Stability against breakup of charges (+1, +4, −3, −2) of masses (3, 1.5, 1.5, 1)

Four point charges move in continuous three-dimensional space, with H = Σ pᵢ²/2mᵢ + Σᵢ<ⱼ qᵢqⱼ/rᵢⱼ and ħ = 1. Particles 1 to 4 have charges +1, +4, −3, −2 and masses 3, 1.5, 1.5, 1. E is the bottom of the spectrum, at zero total momentum. Labels such as 13 name groups of particles. Is there a bound state, and by how much?

All bounds are rounded outwards (lower ones down, upper ones up). Percentages come from the printed numbers and, except the first trial function's, are rounded down.

By the HVZ theorem the continuum starts at the lowest breakup into two fragments. A trial energy proves binding only against lower bounds on those. A fragment with no attraction counts as 0, and a pair with attraction −g/r and ν = 1/mᵢ + 1/mⱼ has −g²/(2ν). Triples are bounded below by a verified local energy (Barta) or by their pairs. Upper bounds come from Gaussians or from their own breakups. Rounded outwards:
13: g = 3, ν = 1, energy −4.5
14: g = 2, ν = 4/3, energy −1.5
23: g = 12, ν = 4/3, energy −54
24: g = 8, ν = 5/3, energy −19.2
123: [−54.075, −54.000], not shown to be below its pair 23
124: [−19.231, −19.200], not shown to be below its pair 24
134: [−4.509, −4.500], not shown to be below its pair 13
234: [−56.056, −55.908], at least 3.5% below its pair 23

The breakups are:
fragments | their charges | energy
234 + 1 | −1, +1 | [−56.056, −55.908]
14 + 23 | −1, +1 | −55.5
123 + 4 | +2, −2 | [−54.075, −54.000]
13 + 24 | −2, +2 | −23.7
124 + 3 | +3, −3 | [−19.231, −19.200]
134 + 2 | −4, +4 | [−4.509, −4.500]
12 + 34 | +5, −5 | 0
The lowest is 234 + 1. If the lowest breakup has oppositely charged fragments, their 1/r tail binds them. Here every breakup is of that type. So the system is bound whatever a trial function gives.

A first trial function is exp(−Σ aᵢⱼrᵢⱼ²), with a₁₃ = 0.16, a₁₄ = 0.54, a₂₃ = 23, a₂₄ = 0.28 and the rest zero. Its kinetic energy is (3/2)Σaν ≈ (3/2)(0.16 × 1 + 0.54 × 4/3 + 23 × 4/3 + 0.28 × 5/3) ≈ 48.0. Each ⟨1/r⟩ is √(8/(πΩ)), where Ω is the pair's resistance in a network of conductances aᵢⱼ: Ω₁₂ = 2.913, Ω₁₃ = 2.916, Ω₁₄ = 1.559, Ω₂₃ = 0.04332, Ω₂₄ = 2.483, Ω₃₄ = 2.500. The potential energy is 4 × 0.9350 − 3 × 0.9345 − 2 × 1.278 − 12 × 7.667 − 8 × 1.013 + 6 × 1.009 ≈ −95.7. The total, about −47.7, is 15% short of −56.056.

Sums of such Gaussians, with every aᵢⱼ locally optimized as a random search adds terms, under a growing cap on their widths, give in ball arithmetic the upper bounds U. Margins are relative, and rounded down.
Gaussians | U | margin below −56.056 | below −55.908 (no proof) | seconds
1 | −47.6 | −15.1% | −14.9% | 0.02
3 | −55.5 | −0.992% | −0.730% | 0.07
8 | −56.2 | 0.256% | 0.522% | 0.3
20 | −56.598 | 0.966% | 1.23% | 0.8
60 | −56.686 | 1.12% | 1.39% | 2.1
200 | −56.695 | 1.13% | 1.40% | 12
With one Gaussian, this search's gain over the function above is lost in the rounding.

U first passes −56.056 with eight Gaussians. The system is bound, by at least 0.639. A separate splitting of H into triples gives E ≥ −57.30, so the binding energy is at most 1.40.

In the last trial state (⟨1/r⟩ is rounded so as to raise the energy, and ⟨r⟩ is uncertified):
pairs | qᵢqⱼ | ⟨1/r⟩ | ⟨r⟩ | ⟨r⟩ of the pair alone
12 | +4 | 1.0741 | 1.21 | –
13 | −3 | 1.0864 | 1.21 | 0.500
14 | −2 | 1.3748 | 1.08 | 1.00
23 | −12 | 8.8962 | 0.170 | 0.167
24 | −8 | 1.9395 | 0.830 | 0.313
34 | +6 | 1.7657 | 0.842 | –